Raising a lower bound with T1 and T2 operators, a few at a time: 6 electrons in 5 orbitals of malonaldehyde enol with its C4–O5 bond stretched to 1.80 Å

Malonaldehyde enol (C₃H₄O₂, SMILES O=C/C=C\O, with its heavy atoms numbered from the left), with its C4–O5 bond stretched from 1.33 to 1.80 Å. It lies in the xy plane. Bond lengths in Å: C3–C4 1.34. We keep 6 electrons in 5 atom-centred combinations of RHF/6-31G orbitals, and freeze the other 32. They are 1 = p(O1), 2 = sp(C4→O5), 3 = sp(O5→C4), 4 = pz(C3), 5 = pz(C4).

Let a_p and b_p remove an up and a down electron from orbital p, and E_pq = a_p†a_q + b_p†b_q. Then H = Σ h_pq E_pq + ½ Σ (pq|rs) (E_pq E_rs − δ_qr E_ps) is defined by these rounded integrals, with h_pq = h_qp and (pq|rs) = (qp|rs) = (rs|pq). Any others are set to zero. That can drop small repulsion integrals, apart from their mean field, which we add to h. With that and the rounding, this H is only a model of the active space. Energies are in millihartree.
h11 = −1927, h22 = −1945, h33 = −1865, h44 = −1694, h55 = −1799, h12 = −5, h13 = 2, h23 = −228, h45 = −129
(11|11) = 755, (11|22) = 147, (11|33) = 123, (11|44) = 227, (11|55) = 153, (22|22) = 710, (22|33) = 401, (22|44) = 309, (22|55) = 569, (33|33) = 857, (33|44) = 198, (33|55) = 308, (44|44) = 598, (44|55) = 325, (55|55) = 601
(23|23) = 10, (24|24) = 2, (25|25) = 47, (45|45) = 6
(22|23) = 4, (22|45) = −18, (33|12) = −2, (33|13) = 2, (33|23) = −13, (33|45) = −9, (44|23) = −5, (44|45) = −13, (55|23) = −7, (55|45) = −15
(24|25) = −4

E₀ is the lowest energy of this finite-basis H for 6 electrons with total spin 0. ⟨H⟩ is linear in the moments γ_pq = ⟨E_pq⟩ and Γ(pq|rs) = ⟨E_pq E_rs⟩ − δ_qr γ_ps, the spin-free one- and two-electron reduced density matrices (RDMs). As H is real, we can take the state to be real, with γ_pq = γ_qp and Γ(pq|rs) = Γ(rs|pq) = Γ(qp|sr). Minimizing ⟨H⟩ over all values of the moments that meet a chosen set of necessary conditions is a semidefinite program, and gives a lower bound (the variational 2-RDM method, or bootstrap).

Our operators are the excitations E_pq, the triplet excitations M_pq = √6 b_p†a_q, the singlet pairs S_pq = b_q a_p + b_p a_q, the triplet pairs T_pq = √6 a_q a_p, the hole pairs S† and T†, and c_p = √2 a_p and c†. The square roots only clear fractions. Averaging a state over all directions of its spin leaves γ and Γ unchanged, so we always do so, for trial states too. Then γ and Γ determine the averages of our operators' products, through ⟨a_p†a_q⟩ = γ_pq/2, ⟨a_p†b_r†b_s a_q⟩ = [2Γ(pq|rs) + Γ(ps|rq)]/6 and ⟨a_p†a_r†a_s a_q⟩ = [Γ(pq|rs) − Γ(ps|rq)]/6, and the same with a and b exchanged.

The N-representability conditions that we impose are:
- Sum rules, two for the number of electrons and one for the total spin: Σ γ_pp = 6, Σ_r Γ(pq|rr) = 5γ_pq and Σ_r Γ(pr|rq) = −γ_pq.
- The square O†O has ⟨O†O⟩ ≥ 0 for every real combination O of the operators in a chosen basis, so that their moment matrix ⟨A†B⟩ is positive semidefinite. It has a block for each type of operator, and the constant 1 counts as type E. Complete blocks give the P (S, T), Q (S†, T†) and G (E, M) conditions.

For a cubic operator O, the three-body terms cancel in the anticommutator {O†, O} = O†O + OO†, which we take as its square. So ⟨{O†, O}⟩ ≥ 0 is one more condition on the same moments (Erdahl). Cubic operators in the basis get blocks of their own, with entries ⟨{A†, B}⟩. The blocks Ec and Ma hold the products E_pq c_r (spin 1/2) and M_pq a_r (spin 3/2), and if complete they give the T2 condition. Sc and Ta hold S_pq c_r (spin 1/2) and T_pq a_r (spin 3/2), and give T1. Not all are independent, as S_pq c_r + S_qr c_p + S_rp c_q = 0. As in the T2′ condition, block Ec can also take linear operators L′ and L″, through ⟨(O + L′)†(O + L′) + (O + L″)(O + L″)†⟩ ≥ 0. We still write this as ⟨{O†, O}⟩, counting L′ and L″ among O's terms and marking them, as in c1′ and c1″.

This H is small enough to diagonalize, so we do that first. To make a trial state, we take the main kets of the exact lowest state, and optimize and round their amplitudes. This trial state, which we don't normalize, gives an upper bound. In its kets, pq creates the singlet pair a_p†b_q† + a_q†b_p†, and pp creates a_p†b_p†.
ψ = 200|11 23 45⟩ + 190|11 33 45⟩ + 151|11 23 44⟩ + 132|11 33 44⟩ + 122|11 33 55⟩ + 112|11 23 55⟩ + 93|11 22 45⟩ + 81|11 22 44⟩ + 50|11 22 55⟩ + 14|11 25 34⟩ − 4|11 22 33⟩ + 4|12 33 45⟩ − 3|11 44 55⟩ + 3|12 33 44⟩ − 3|13 22 44⟩ + 2|12 33 55⟩ − 2|13 22 45⟩
Its energy is U ≈ −7594.493, and its correlation energy, counted from the determinant of its most occupied natural orbitals, is 61. The orbitals hold 2.00, 0.78, 1.22, 1.08 and 0.92 electrons. By the gap we mean U minus the lower bound, and by a gain or loss a rise or fall of the lower bound. We also use E₀ to judge our progress and decide when to stop.

We start with every linear and quadratic operator in the basis. The bound is then −7596.317.

At each step we look for single operators or small groups that would rule out the current minimizer, and shortlist them, mainly by cheap estimates that use ψ. We try each candidate by solving again, and keep the one that raises the bound most per operator. Those that we show or work through are picked afterwards: the winner, and a sample that favours large gains and violations. Choices are made before rounding, and ties or very near ties are broken arbitrarily. Gains, losses and computed bounds follow from the rounded gaps, so a very small gain or loss shows as zero. Moments, matrix entries, weights and other diagnostics are each rounded from unrounded values, so they can disagree in the last digits, or show as zero when small. Numbers are computed in floating point unless they are called proved. Proved bounds are rounded outwards, and the windows between them come from the printed numbers, as do percentages. By the minimizer we mean the optimal moments, taken near their analytic centre if they aren't unique.

The dual solution is a certificate: it writes ⟨H⟩ as the bound plus nonnegative terms, such as weighted squares. A term's slack is its value in ψ, so the slacks add up to the gap and show where the bound, or ψ, falls short. In a tight certificate, an operator's square can therefore have a large weight only if the operator nearly annihilates ψ. A certificate's split into squares isn't unique, so squares that we quote in different places can come from different splits. If a square averages to −v at the minimizer, forcing it up to zero should raise the bound by about kv²/2, where k is its stiffness. A new operator often gains more than that, since it allows other squares too. One extra solve gives the stiffness of every square: 1/k = gᵀ(∇²Φ)⁻¹g, where g is the gradient of that average with respect to the independent moments, and Φ = −μ Σ log det is the interior-point solver's barrier, summed over the blocks and scalar inequalities, at the central path's point with μ = gap/200.

Step 1. The gap is 1.824. We try 22 candidates, and show 9.
Slack in each block or other part of the certificate, leaving out any that rounds to zero: E 1.15, M 0.20, S 0.13, S† 0.07, T† 0.27.
Terms with most slack, taking at most one from each block: the square of E25 − E43 − 0.74 E52 + 0.74 E34 + … with weight 10 has 0.85; the square of T23† + 0.14 T12† − 0.06 T45† − 0.03 T13† with weight 73 has 0.24.
(a) The minimizer has Γ(45|54) = 0.684 (0.677 in ψ; coefficient 6 in ⟨H⟩, counting every term with this moment). For A = M44a5 and B = M22a5,
⟨{A†, A}⟩ = 3γ44 − 3Γ(44|44) − Γ(44|55) − 2Γ(45|54) = 0
⟨{A†, B}⟩ = −Γ(22|44) − 2Γ(24|42) = −0.115, ⟨{B†, B}⟩ = 3γ22 − 3Γ(22|22) − Γ(22|55) − 2Γ(25|52) = 2.01
So O = A + 0.06B has ⟨{O†, O}⟩ = −0.0066, against 0.0023 in ψ.
Adding M22a5 and M44a5 would give the enlarged matrix the lowest eigenvalue −0.0066, whose eigenvector's square has stiffness 23000, which suggests a gain of 0.50. They gain 0.453, though neither helps alone.
(b) The minimizer has Γ(25|34) = 0.032 (0.007 in ψ; coefficient 0 in ⟨H⟩) and Γ(25|52) = −0.405 (−0.392 in ψ; coefficient 47 in ⟨H⟩). For A = S25c3, B = S55c4, C = S35c2 and D = S22c4,
⟨{A†, A}⟩ = 4 − 2γ22 − 2γ33 − 2γ55 + Γ(22|33) + 2Γ(22|55) + 2Γ(25|52) + Γ(33|55) = 0.516
⟨{A†, B}⟩ = 2Γ(25|34) = 0.064, ⟨{B†, B}⟩ = 8 − 4γ44 − 8γ55 + 4Γ(44|55) + 4Γ(55|55) = 0
⟨{A†, C}⟩ = −2 + γ22 + γ33 + γ55 − Γ(22|55) + Γ(23|32) − Γ(25|52) − Γ(33|55) − Γ(35|53) = 0.630, ⟨{B†, C}⟩ = 2Γ(24|35) = 0.064, ⟨{C†, C}⟩ = 4 − 2γ22 − 2γ33 − 2γ55 + Γ(22|33) + Γ(22|55) + 2Γ(33|55) + 2Γ(35|53) = 0.75
⟨{A†, D}⟩ = 2Γ(25|43) = −0.846, ⟨{B†, D}⟩ = 4Γ(25|25) = −0.06, ⟨{C†, D}⟩ = −2Γ(23|45) − 2Γ(25|43) = −0.96, ⟨{D†, D}⟩ = 8 − 8γ22 − 4γ44 + 4Γ(22|22) + 4Γ(22|44) = 1.51
So O = A − 0.8B − 0.5C + 0.2D has ⟨{O†, O}⟩ = −0.045, against 0.0074 in ψ.
Adding S22c4, S25c3, S35c2 and S55c4 would give eigenvalue −0.024 and stiffness 6600, so we expect 1.9, except that a gain can't exceed the gap. They gain 1.190.
(c) The minimizer has Γ(34|43) = −0.703 (−0.692 in ψ; coefficient 0 in ⟨H⟩). For A = E43c2 and B = E42c3,
⟨{A†, A}⟩ = 2γ44 + Γ(22|33) − Γ(22|44) + 2Γ(34|43) = 0.516
⟨{A†, B}⟩ = −γ44 + Γ(23|32) − Γ(24|42) − Γ(34|43) = 0.630, ⟨{B†, B}⟩ = 2γ44 + Γ(22|33) + 2Γ(24|42) − Γ(33|44) = 0.746
So O = A − 0.8B has ⟨{O†, O}⟩ = −0.015, against 0.0094 in ψ.
Adding E42c3 and E43c2 would give eigenvalue −0.010 and stiffness 10000, so we expect 0.50. They gain 0.479, though neither helps alone.
Gains from other candidates: E25c2, E42c3 and E43c2 → 0.664; E25c2, E42c3, E43c2 and E52c2 → 1.041; E25c5, E34c5 and E35c4 → 0.849; E42c3, E43c2 and E52c2 → 0.858; M22a4, M52a3 and M54a5 → 0.780; S33c2, S34c5, S35c4 and S44c2 → 1.101.
We keep S22c4, S25c3, S35c2 and S55c4.

Step 2. The gap is 0.634. We try 26 candidates, and show 11.
Slack by part: E 0.35, M 0.03, S 0.01, S† 0.04, T† 0.08, Sc 0.12.
(a) The minimizer has Γ(44|45) = 0.5155 (0.5177 in ψ; coefficient −26 in ⟨H⟩) and Γ(44|44) = 0.3934 (0.3964 in ψ). For A = S44c5 and B = S55c4,
⟨{A†, A}⟩ = 8 − 8γ44 − 4γ55 + 4Γ(44|44) + 4Γ(44|55) = −0.001
⟨{A†, B}⟩ = 4γ45 − 4Γ(44|45) − 4Γ(45|55) = 0.0045, ⟨{B†, B}⟩ = 8 − 4γ44 − 8γ55 + 4Γ(44|55) + 4Γ(55|55) = 0.001
So O = A − 0.9B has ⟨{O†, O}⟩ = −0.0083, against 0.0010 in ψ.
Adding S44c5 would give eigenvalue −0.0055 and stiffness 8500, so we expect 0.13. It gains 0.122.
(b) The minimizer has Γ(24|42) = −0.375 (−0.382 in ψ; coefficient 2 in ⟨H⟩). For A = M24a5 and B = M43a4,
⟨{A†, A}⟩ = 3γ22 − 2Γ(22|44) − 2Γ(22|55) − Γ(24|42) − Γ(25|52) + Γ(44|55) − Γ(45|54) = −0.0008
⟨{A†, B}⟩ = 2Γ(24|35) + Γ(25|34) = 0.035, ⟨{B†, B}⟩ = 3γ44 − Γ(33|44) − 2Γ(34|43) − 3Γ(44|44) = 2.14
So O = A − 0.02B has ⟨{O†, O}⟩ = −0.0013, against 0.00032 in ψ.
Adding M24a5 and M43a4 would give eigenvalue −0.0013 and stiffness 120000, so we expect 0.10. They gain 0.063, and separately they gain 0.014 and 0.000.
(c) The minimizer has Γ(22|55) = 0.691 (0.696 in ψ) and Γ(25|52) = −0.396 (−0.392 in ψ; coefficient 47 in ⟨H⟩). For A = S25c3, B = S35c2, C = S22c4 and D = S24c3,
⟨{A†, A}⟩ = 4 − 2γ22 − 2γ33 − 2γ55 + Γ(22|33) + 2Γ(22|55) + 2Γ(25|52) + Γ(33|55) = 0.5261
⟨{A†, B}⟩ = −2 + γ22 + γ33 + γ55 − Γ(22|55) + Γ(23|32) − Γ(25|52) − Γ(33|55) − Γ(35|53) = 0.6195, ⟨{B†, B}⟩ = 4 − 2γ22 − 2γ33 − 2γ55 + Γ(22|33) + Γ(22|55) + 2Γ(33|55) + 2Γ(35|53) = 0.7377
⟨{A†, C}⟩ = 2Γ(25|43) = −0.8440, ⟨{B†, C}⟩ = −2Γ(23|45) − 2Γ(25|43) = −0.9558, ⟨{C†, C}⟩ = 8 − 8γ22 − 4γ44 + 4Γ(22|22) + 4Γ(22|44) = 1.527
⟨{A†, D}⟩ = −2γ45 + 2Γ(22|45) + 2Γ(24|52) + Γ(33|45) = −0.007, ⟨{B†, D}⟩ = γ45 − Γ(22|45) − Γ(24|52) − Γ(33|45) − Γ(34|53) = −0.003, ⟨{C†, D}⟩ = 2γ23 − 2Γ(22|23) + 2Γ(24|43) = 0.262, ⟨{D†, D}⟩ = 4 − 2γ22 − 2γ33 − 2γ44 + Γ(22|33) + 2Γ(22|44) + 2Γ(24|42) + Γ(33|44) = 0.74
So O = A − 0.6B + 0.2C − 0.06D has ⟨{O†, O}⟩ = −0.0019, against 0.00073 in ψ.
Adding S24c3 would give eigenvalue −0.0016 and stiffness 110000, so we expect 0.14. It gains 0.107.
Gains from other candidates: M24a5 → 0.014; S14c2 → 0.028; S15c2 → 0.029; S15c3 → 0.033; S22c3 and S33c2 → 0.068; S22c3, S33c2 and S44c3 → 0.096; S23c4 → 0.085; S33c5 → 0.067.
We keep S44c5, which takes three electrons from pz(C3) and pz(C4).

Step 3. The gap is 0.512. We try 25 candidates, and show 7.
Terms with most slack: the square of E55 + 0.99 E22 + 0.7 E32 − 0.99 + … with weight 101 has 0.17; the square of S25c3 − 0.66 S35c2 − 0.29 S44c5 − 0.28 S55c4 + … with weight 55 has 0.09.
The off-diagonal moments that lower the minimizer's energy most, relative to ψ, are Γ(25|25) = −0.0068 (−0.0042 in ψ; coefficient 47 in ⟨H⟩), γ12 = 0.025 (0.019 in ψ; coefficient −10 in ⟨H⟩), Γ(45|55) = 0.4058 (0.4047 in ψ; coefficient −30 in ⟨H⟩) and Γ(12|33) = 0.039 (0.032 in ψ; coefficient −4 in ⟨H⟩).
The minimizer has Γ(22|55) = 0.691 (0.696 in ψ). For A = S25c3, B = S35c2, C = S22c4 and D = S15c3,
⟨{A†, A}⟩ = 4 − 2γ22 − 2γ33 − 2γ55 + Γ(22|33) + 2Γ(22|55) + 2Γ(25|52) + Γ(33|55) = 0.53286
⟨{A†, B}⟩ = −2 + γ22 + γ33 + γ55 − Γ(22|55) + Γ(23|32) − Γ(25|52) − Γ(33|55) − Γ(35|53) = 0.62079, ⟨{B†, B}⟩ = 4 − 2γ22 − 2γ33 − 2γ55 + Γ(22|33) + Γ(22|55) + 2Γ(33|55) + 2Γ(35|53) = 0.7296
⟨{A†, C}⟩ = 2Γ(25|43) = −0.8460, ⟨{B†, C}⟩ = −2Γ(23|45) − 2Γ(25|43) = −0.9513, ⟨{C†, C}⟩ = 8 − 8γ22 − 4γ44 + 4Γ(22|22) + 4Γ(22|44) = 1.527
⟨{A†, D}⟩ = −2γ12 + Γ(12|33) + 2Γ(12|55) + 2Γ(15|52) = 0.019, ⟨{B†, D}⟩ = γ12 − Γ(12|55) + Γ(13|32) − Γ(15|52) = −0.025, ⟨{C†, D}⟩ = 0, ⟨{D†, D}⟩ = 4 − 2γ11 − 2γ33 − 2γ55 + Γ(11|33) + 2Γ(11|55) + 2Γ(15|51) + Γ(33|55) = 1.16
So O = A − 0.69B + 0.13C − 0.03D has ⟨{O†, O}⟩ = −0.0011, against 0.0015 in ψ.
Adding S15c3 would give eigenvalue −0.00079 and stiffness 69000, so we expect 0.022. It gains 0.041.
Other candidates:
add | lowest eigenvector of the enlarged matrix | eigenvalue −v | eigenvector's square in ψ | k | kv²/2 | gain
S22c5, S23c4, S33c5 | 0.6 S44c5 + 0.5 S33c5 − 0.4 S22c5 + 0.4 S35c2 + … | −0.0050 | 0.00038 | 4200 | 0.053 | 0.102
S22c5, S33c5 | 0.8 S44c5 − 0.4 S22c5 + 0.3 S33c5 + 0.3 S35c2 + … | −0.0039 | 0.00081 | 7100 | 0.054 | 0.083
S24c1 | 0.8 S25c3 − 0.5 S35c2 − 0.1 S44c5 + 0.022 S24c1 + … | −0.00049 | 0.00088 | 280000 | 0.034 | 0.035
S24c3 | 0.7 S25c3 + 0.5 S44c5 − 0.4 S35c2 − 0.05 S24c3 + … | −0.0012 | 0.00039 | 120000 | 0.086 | 0.064
S25c1 | 0.8 S25c3 − 0.6 S35c2 + 0.1 S22c4 + 0.03 S25c1 + … | −0.00065 | 0.00087 | 200000 | 0.042 | 0.045
S33c4 | 0.6 S25c3 − 0.5 S55c4 + 0.5 S44c5 + 0.05 S33c4 + … | −0.0013 | 0.00038 | 150000 | 0.13 | 0.082
We keep S33c4, which takes three electrons from sp(O5→C4) and pz(C3). The new certificate has S33c4 in the square of S25c3 + 0.8 S44c5 − 0.65 S35c2 + 0.08 S22c4 + 0.08 S33c4 + …, with weight 38, and its cross terms with S33c4 supply 1.9 of the coefficient 10 of Γ(23|23) in ⟨H⟩.

Step 4. The gap is 0.430. We try 24 candidates, and show 10.
(a) The minimizer has Γ(33|55) = 1.155 (1.150 in ψ). For A = M34a5, B = M42a5 and C = M52a4,
⟨{A†, A}⟩ = 3γ33 − 2Γ(33|44) − 2Γ(33|55) − Γ(34|43) − Γ(35|53) + Γ(44|55) − Γ(45|54) = 0.00043
⟨{A†, B}⟩ = −3Γ(24|34) = −0.0036, ⟨{B†, B}⟩ = 3γ44 − 2Γ(22|44) + Γ(22|55) − Γ(24|42) − Γ(25|52) − 2Γ(44|55) − Γ(45|54) = 0.931
⟨{A†, C}⟩ = 3Γ(25|35) = −0.0039, ⟨{B†, C}⟩ = −3Γ(45|45) = −0.921, ⟨{C†, C}⟩ = 3γ55 + Γ(22|44) − 2Γ(22|55) − Γ(24|42) − Γ(25|52) − 2Γ(44|55) − Γ(45|54) = 0.984
So O = A + 0.1B + 0.1C has ⟨{O†, O}⟩ = −0.00034, against 0.00020 in ψ.
Adding M34a5, M42a5 and M52a4 would give eigenvalue −0.00034 and stiffness 97000, so we expect 0.006. They gain 0.006, though none of them helps alone.
(b) The minimizer has Γ(22|55) = 0.691 (0.696 in ψ). For A = S25c3, B = S35c2, C = S22c4 and D = S15c3,
⟨{A†, A}⟩ = 4 − 2γ22 − 2γ33 − 2γ55 + Γ(22|33) + 2Γ(22|55) + 2Γ(25|52) + Γ(33|55) = 0.53776
⟨{A†, B}⟩ = −2 + γ22 + γ33 + γ55 − Γ(22|55) + Γ(23|32) − Γ(25|52) − Γ(33|55) − Γ(35|53) = 0.62123, ⟨{B†, B}⟩ = 4 − 2γ22 − 2γ33 − 2γ55 + Γ(22|33) + Γ(22|55) + 2Γ(33|55) + 2Γ(35|53) = 0.72456
⟨{A†, C}⟩ = 2Γ(25|43) = −0.84673, ⟨{B†, C}⟩ = −2Γ(23|45) − 2Γ(25|43) = −0.9469, ⟨{C†, C}⟩ = 8 − 8γ22 − 4γ44 + 4Γ(22|22) + 4Γ(22|44) = 1.524
⟨{A†, D}⟩ = −2γ12 + Γ(12|33) + 2Γ(12|55) + 2Γ(15|52) = 0.0192, ⟨{B†, D}⟩ = γ12 − Γ(12|55) + Γ(13|32) − Γ(15|52) = −0.0255, ⟨{C†, D}⟩ = 0, ⟨{D†, D}⟩ = 4 − 2γ11 − 2γ33 − 2γ55 + Γ(11|33) + 2Γ(11|55) + 2Γ(15|51) + Γ(33|55) = 1.15
So O = A − 0.7B + 0.12C − 0.03D has ⟨{O†, O}⟩ = −0.00031, against 0.0015 in ψ.
Adding S15c3 would give eigenvalue −0.00082 and stiffness 74000, so we expect 0.025. It gains 0.044.
Gains from other candidates: S14c2 → 0.037; S14c3 → 0.036; S15c2 → 0.041; S22c5 and S33c5 → 0.059; S23c4 → 0.011; S24c3 → 0.017; S25c1 → 0.041; S33c5 → 0.014.
We keep S15c3, which takes three electrons from p(O1), sp(O5→C4) and pz(C4).

Step 5. The gap is 0.386. We try 23 candidates, and show 7.
Slack by part: E 0.284, M 0.018, S 0.011, S† 0.039, T† 0.006, Sc 0.028.
The minimizer has Γ(25|25) = −0.0057 (−0.0042 in ψ; coefficient 47 in ⟨H⟩) and Γ(24|43) = −0.4799 (−0.4826 in ψ; coefficient 0 in ⟨H⟩). For A = S55c4, B = S22c4, C = S33c4 and D = S24c3,
⟨{A†, A}⟩ = 8 − 4γ44 − 8γ55 + 4Γ(44|55) + 4Γ(55|55) = 0.0007
⟨{A†, B}⟩ = 4Γ(25|25) = −0.0226, ⟨{B†, B}⟩ = 8 − 8γ22 − 4γ44 + 4Γ(22|22) + 4Γ(22|44) = 1.523
⟨{A†, C}⟩ = 4Γ(35|35) = −0.0163, ⟨{B†, C}⟩ = 4Γ(23|23) = 1.1799, ⟨{C†, C}⟩ = 8 − 8γ33 − 4γ44 + 4Γ(33|33) + 4Γ(33|44) = 1.453
⟨{A†, D}⟩ = −2Γ(25|35) = 0.0026, ⟨{B†, D}⟩ = 2γ23 − 2Γ(22|23) + 2Γ(24|43) = 0.2579, ⟨{C†, D}⟩ = 2γ23 − 2Γ(23|33) − 2Γ(23|44) − 2Γ(24|43) = −0.4005, ⟨{D†, D}⟩ = 4 − 2γ22 − 2γ33 − 2γ44 + Γ(22|33) + 2Γ(22|44) + 2Γ(24|42) + Γ(33|44) = 0.725
So O = A + 0.4B − 0.4C − 0.37D has ⟨{O†, O}⟩ = −0.0033, against 0.0012 in ψ.
Adding S24c3 would give eigenvalue −0.0043 and stiffness 2400, so we expect 0.022. It gains 0.022.
Gains from other candidates: S12c4 → 0.008; S13c4 → 0.007; S23c4 → 0.018; S24c1 → 0.007; S25c1 → 0.010; S34c2 → 0.011.
We keep S24c3, which takes three electrons from sp(C4→O5), sp(O5→C4) and pz(C3).

Step 6. The gap is 0.364. We try 23 candidates, and show 10.
Terms with most slack: the square of E55 − 0.91 E33 + 0.86 E22 + 0.78 E32 + … with weight 83 has 0.16; the square of S34† + 0.75 S35† + 0.72 S15† + 0.67 S24† + … with weight 10 has 0.05.
add | eigenvector | −v | in ψ | k | kv²/2 | gain
M22a3, M24a5 | M24a5 − 0.2 M22a3 | −0.00046 | 0.000051 | 160000 | 0.017 | 0.006
S13c4 | 0.6 S22c4 − 0.5 S24c3 − 0.5 S33c4 − 0.02 S13c4 + … | −0.00039 | 0.00023 | 43000 | 0.003 | 0.008
S13c5, S22c5, S33c5 | 0.6 S35c2 + 0.6 S33c5 − 0.5 S22c5 − 0.2 S25c3 + … | −0.0029 | 0.00018 | 4900 | 0.021 | 0.086
S22c3, S33c2 | 0.8 S22c3 + 0.6 S33c2 | −0.0021 | 0.00064 | 11000 | 0.024 | 0.007
S22c5 | 0.9 S44c5 − 0.3 S25c3 + 0.2 S55c4 − 0.03 S22c5 + … | −0.00032 | 0.00011 | 220000 | 0.011 | 0.014
S22c5, S33c5 | 0.6 S35c2 + 0.6 S33c5 − 0.5 S22c5 − 0.2 S44c5 + … | −0.0026 | 0.00039 | 5100 | 0.017 | 0.066
S23c4 | 0.7 S22c4 − 0.5 S33c4 − 0.4 S44c5 + 0.3 S23c4 + … | −0.00085 | 0.00077 | 28000 | 0.010 | 0.015
S24c1 | 0.6 S22c4 + 0.5 S25c3 − 0.4 S24c3 + 0.019 S24c1 + … | −0.00027 | 0.00028 | 54000 | 0.002 | 0.007
S34c2 | 0.6 S22c4 − 0.5 S33c4 − 0.4 S44c5 − 0.4 S34c2 + … | −0.00083 | 0.00081 | 24000 | 0.008 | 0.015
S35c1 | 0.6 S22c4 + 0.5 S25c3 − 0.4 S24c3 + 0.02 S35c1 + … | −0.00036 | 0.00021 | 48000 | 0.003 | 0.009
We keep S22c5 and S33c5.

Step 7. The gap is 0.298. We try 22 candidates, and show 6.
add | eigenvector | −v | in ψ | k | kv²/2 | gain
M32a3, M34a5 | M34a5 − 0.2 M32a3 | −0.00057 | 0.000026 | 160000 | 0.026 | 0.021
M34a5, M52a5 | M34a5 + 0.014 M52a5 | −0.00048 | 0.00018 | 140000 | 0.016 | 0.014
S12c5 | 0.6 S35c2 + 0.5 S33c5 − 0.4 S22c5 + 0.03 S12c5 + … | −0.00026 | 0.00024 | 450000 | 0.015 | 0.015
S13c5 | 0.6 S35c2 + 0.5 S33c5 − 0.5 S22c5 + 0.024 S13c5 + … | −0.00033 | 0.00016 | 360000 | 0.020 | 0.020
S25c1 | 0.7 S35c2 + 0.5 S33c5 − 0.4 S22c5 − 0.03 S25c1 + … | −0.00029 | 0.00015 | 320000 | 0.013 | 0.016
S35c1 | 0.6 S35c2 + 0.5 S33c5 − 0.5 S22c5 − 0.024 S35c1 + … | −0.00033 | 0.00016 | 360000 | 0.020 | 0.020
We keep S13c5, which takes three electrons from p(O1), sp(O5→C4) and pz(C4). The new certificate has S13c5 in the square of S35c2 + 0.97 S33c5 − 0.83 S22c5 − 0.31 S25c3 + 0.04 S13c5 + …, with weight 29, and its cross terms with S13c5 supply −1.5 of the coefficient −4 of Γ(12|33) in ⟨H⟩.

Step 8. The gap is 0.278. We try 21 candidates, and show 6.
(a) For A = M34a5,
⟨{A†, A}⟩ = 3γ33 − 2Γ(33|44) − 2Γ(33|55) − Γ(34|43) − Γ(35|53) + Γ(44|55) − Γ(45|54) = −0.00018
So O = A has ⟨{O†, O}⟩ = −0.00018, against 0.00043 in ψ.
Adding M34a5 would give eigenvalue −0.00018 and stiffness 190000, so we expect 0.003. It gains 0.005.
(b) For A = M34a5 and B = M32a3,
⟨{A†, A}⟩ = 3γ33 − 2Γ(33|44) − 2Γ(33|55) − Γ(34|43) − Γ(35|53) + Γ(44|55) − Γ(45|54) = −0.00018
⟨{A†, B}⟩ = Γ(24|35) − Γ(25|34) = 0.0021, ⟨{B†, B}⟩ = 3γ33 − Γ(22|33) − 2Γ(23|32) − 3Γ(33|33) = 0.008
So O = A − 0.2B has ⟨{O†, O}⟩ = −0.00070, against 0.000037 in ψ.
Adding M32a3 and M34a5 would give eigenvalue −0.00069 and stiffness 200000, so we expect 0.048. They gain 0.030, and separately they gain 0.000 and 0.005.
Gains from other candidates: M34a5 and M43a5 → 0.014; M34a5 and M52a5 → 0.023; M34a5 and M53a4 → 0.012; S23c4 → 0.002.
We keep M32a3 and M34a5.

Step 9. The gap is 0.248. We try 27 candidates, and show 7.
Slack by part: E 0.128, M 0.009, S 0.014, S† 0.071, T† 0.003, Ma 0.002, Sc 0.021.
Terms with most slack: the square of E55 − 0.66 E44 + 0.61 E45 − 0.49 E54 + … with weight 117 has 0.13; the square of S34† + 0.76 S35† + 0.67 S24† + 0.64 S25† + … with weight 14 has 0.06.
Gains from some candidates: M22a3 and M43a4 → 0.002; M23a4, M23a5, M33a4, M33a5 and M44a5 → 0.001; M24a5 → 0.001; M42a5, M43a5, M52a5, M53a4 and M53a5 → 0.038; S23c4 → 0.005; S25c4, S35c4, S44c2, S44c3 and S55c2 → 0.017; S34c2 → 0.005.
A larger group can help where its members can't. So when progress is slow, we may also add many of a block's operators at once, and repeatedly drop those that the certificate needs least. Of the groups along the way that are small enough for one step (never over 14) and keep over 15% of the gain that the pruning starts with, we take the one that gains most per operator. Blocks that are hardly violated or lack fewer than four operators are left out. A dash means that the operators added gain too little to be worth pruning, or that pruning left no such group. In block Ec the pruning starts from only 64 of the missing operators.
block | lowest eigenvalue if complete | missing operators | gain from all | group left by pruning | its gain | per operator
Ec | −0.0034 | 135 | 0.186 | – | – | –
Ma | −0.0017 | 48 | 0.053 | M22a3, M42a5, M43a5, M52a4, M52a5, M53a4, M53a5 | 0.046 | 0.0066
Sc | −0.0021 | 39 | 0.054 | S22c3, S24c5, S25c4, S33c2, S34c2, S35c4, S44c2, S44c3, S55c2, S55c3 | 0.048 | 0.0048
We keep M42a5, M43a5, M52a5, M53a4 and M53a5.

Step 10. The gap is 0.210. We try 31 candidates, and show 6.
add | eigenvector | −v | in ψ | k | kv²/2 | gain
M43a4 | 0.5 M43a5 + 0.5 M43a4 + 0.5 M53a5 + 0.5 M53a4 + … | −0.00050 | 0.00020 | 31000 | 0.004 | 0.005
M22a3 | 0.6 M22a3 + 0.5 M43a5 + 0.4 M32a3 + 0.4 M53a4 + … | −0.00056 | 0.00029 | 22000 | 0.003 | 0.005
M24a5 | 0.9 M34a5 − 0.3 M24a5 − 0.07 M53a4 − 0.05 M43a5 + … | −0.000036 | 0.0000050 | 310000 | <0.001 | 0.001
M52a4 | 0.6 M52a4 + 0.5 M42a5 + 0.5 M32a3 − 0.1 M43a5 + … | −0.00048 | 0.00039 | 15000 | 0.002 | 0.005
S12c4 | 0.6 S22c4 + 0.5 S25c3 − 0.4 S33c4 − 0.015 S12c4 + … | −0.000029 | 0.000070 | 330000 | <0.001 | 0.001
S34c2 | 0.8 S34c2 − 0.4 S24c3 − 0.3 S35c2 − 0.2 S22c4 + … | −0.00028 | 0.000086 | 26000 | 0.001 | 0.003
We keep M43a4, which takes two electrons from sp(O5→C4) and pz(C3) and puts one into pz(C3). To see why M53a5 and M43a4 go together, note that M53a5|11 23 45⟩ = −M43a4|11 23 45⟩ and M53a5|11 25 34⟩ = M43a4|11 23 45⟩. In ψ, |11 23 45⟩ and |11 25 34⟩ have amplitudes 200 and 14, so they cancel in M53a5 + 0.93 M43a4. Its square averages to 0.004 in ψ, against 1.9 for M53a5 alone. The new certificate has M43a4 in the square of M34a5 − 0.96 M53a5 − 0.91 M43a4 − 0.22 M53a4 − 0.21 M43a5 + …, with weight 18, and its cross terms with M43a4 supply −7.5 of the coefficient −18 of Γ(33|45) in ⟨H⟩.

Step 11. The gap is 0.205. We try 37 candidates, and show 5.
Gains from some candidates: M11a2 → 0.002; M12a3, M24a5 and M52a4 → 0.004; M52a4 → 0.002; S14c2 and S34c2 → 0.002; S25c1 → 0.001.
We again add many operators at once and prune them. In block Ec the pruning starts from only 64 of the missing operators.
block | lowest eigenvalue if complete | missing operators | gain from all | group left by pruning | its gain | per operator
Ec | −0.0029 | 135 | 0.143 | E11c2, E22c3, E23c3, E32c2, E33c2, E33c3, E44c3, E52c4, E53c4, E54c2, E54c3, c2′, c3″ | 0.069 | 0.0053
Ma | −0.00016 | 42 | 0.010 | M22a3, M52a4 | 0.003 | 0.0015
Sc | −0.00017 | 39 | 0.011 | S22c3, S24c5, S25c4, S33c2, S34c2, S35c4, S44c2, S44c3, S55c3 | 0.005 | 0.0006
We keep E11c2, E22c3, E23c3, E32c2, E33c2, E33c3, E44c3, E52c4, E53c4, E54c2, E54c3, c2′ and c3″.

Step 12. The gap is 0.136. We try 51 candidates, and show 6.
Slack by part: E 0.046, M 0.007, S 0.005, S† 0.008, T† 0.004, Ec 0.046, Ma 0.010, Sc 0.010.
Terms with most slack: the square of c3″ − 0.44 c2′ + 0.28 E11c2 + 0.21 E22c3 + … with weight 188 has 0.045; the square of E55 + 0.89 E22 + 0.55 E32 − 0.95 + … with weight 36 has 0.044.
add | eigenvector | −v | in ψ | k | kv²/2 | gain
E12c3 | 0.8 c3″ − 0.4 c2′ + 0.2 E11c2 − 0.006 E12c3 + … | −0.000017 | 0.00018 | 14000000 | 0.002 | 0.003
E34c4 | 0.9 c3″ − 0.3 c2′ + 0.2 E11c2 − 0.016 E34c4 + … | −0.000076 | 0.00012 | 8800000 | 0.025 | 0.019
E35c5 | 0.9 c3″ − 0.3 c2′ + 0.3 E11c2 − 0.018 E35c5 + … | −0.000089 | 0.00011 | 5600000 | 0.022 | 0.021
E42c4 | 0.8 c3″ − 0.4 c2′ + 0.2 E11c2 − 0.008 E42c4 + … | −0.000015 | 0.00017 | 17000000 | 0.002 | 0.003
M11a2 | 0.6 M32a3 − 0.5 M11a2 − 0.5 M43a5 − 0.4 M53a4 + … | −0.000026 | 0.000076 | 770000 | <0.001 | 0.000
S13c4 | 0.5 S33c5 − 0.4 S22c5 + 0.4 S25c3 − 0.012 S13c4 + … | −0.000022 | 0.000049 | 980000 | <0.001 | 0.001
We keep E35c5, which takes two electrons from pz(C4) and puts one into sp(O5→C4).

At step 10 we also tried adding many operators at once and pruning them, but got no better small group. With 33 operators added, the bound is −7594.608 and the gap is 0.115. We stop here, because little is left to gain in this way.

To judge what completing one block would gain, we can add up kv²/2 over the negative eigenvectors that it would have at the last minimizer:
block | lowest eigenvalue | Σ kv²/2 | gain
Ec | −0.0016 | 0.050 | 0.053
Ma | −0.00029 | 0.002 | 0.009
Sc | −0.00036 | 0.002 | 0.010
Ta | 0 | 0 | 0.000
Completing every cubic block would leave a gap of 0.062.

Call an orbital full if it holds over 1.5 electrons in ψ, empty if under 0.5, and otherwise half-full. This is what the bound loses when a whole class of operators is taken out of the basis, leaving aside the constant and any linear operators:
block | takes electrons from | puts them into | operators | loss
Ec | full, half-full | full | 1 | 0.083
Ec | half-full, half-full | half-full | 11 | 0.090
Ma | half-full, half-full | half-full | 8 | 0.083
Sc | full, half-full, half-full | – | 2 | 0.008
Sc | half-full, half-full, half-full | – | 9 | 0.159

The sum-of-squares certificate for the conditions that we chose, rounded to rational numbers and verified in exact arithmetic, proves E₀ ≥ −7594.608. These are some of its main squares:
weight | operator | slack
236 | c3″ − 0.35 c2′ + 0.28 E11c2 − 0.2 E33c3 + … | 0.032
34 | S25c3 − 0.41 S35c2 + 0.33 S22c4 + 0.24 S33c5 + … | 0.004
34 | S55c4 − 0.13 S33c4 + 0.13 S33c5 + 0.12 S22c4 + … | 0.0003
33 | M43a5 + 0.84 M53a4 + 0.25 M43a4 + 0.17 M52a5 + … | 0.008
26 | M34a5 − 0.41 M53a5 − 0.38 M43a4 − 0.05 M32a3 + … | 0.0002
8.2 | S33c5 − 0.87 S22c5 + 0.83 S35c2 + 0.26 S24c3 + … | 0.002
Note that (S25c3)†|11 23 44⟩ = −0.5 (S22c4)†|11 33 45⟩. These kets have amplitudes 151 and 190 in ψ, so they cancel in the adjoint of S25c3 + 0.4 S22c4. Its square averages to 0.11 in ψ, against 0.54 for S25c3 alone.

With the trial state, we have proved −7594.608 ≤ E₀ ≤ −7594.492, a window of 0.116, or 0.19% of ψ's correlation energy. Our earlier diagonalization gave E₀ ≈ −7594.518, so the lower bound is off by 0.090 and the upper by 0.026.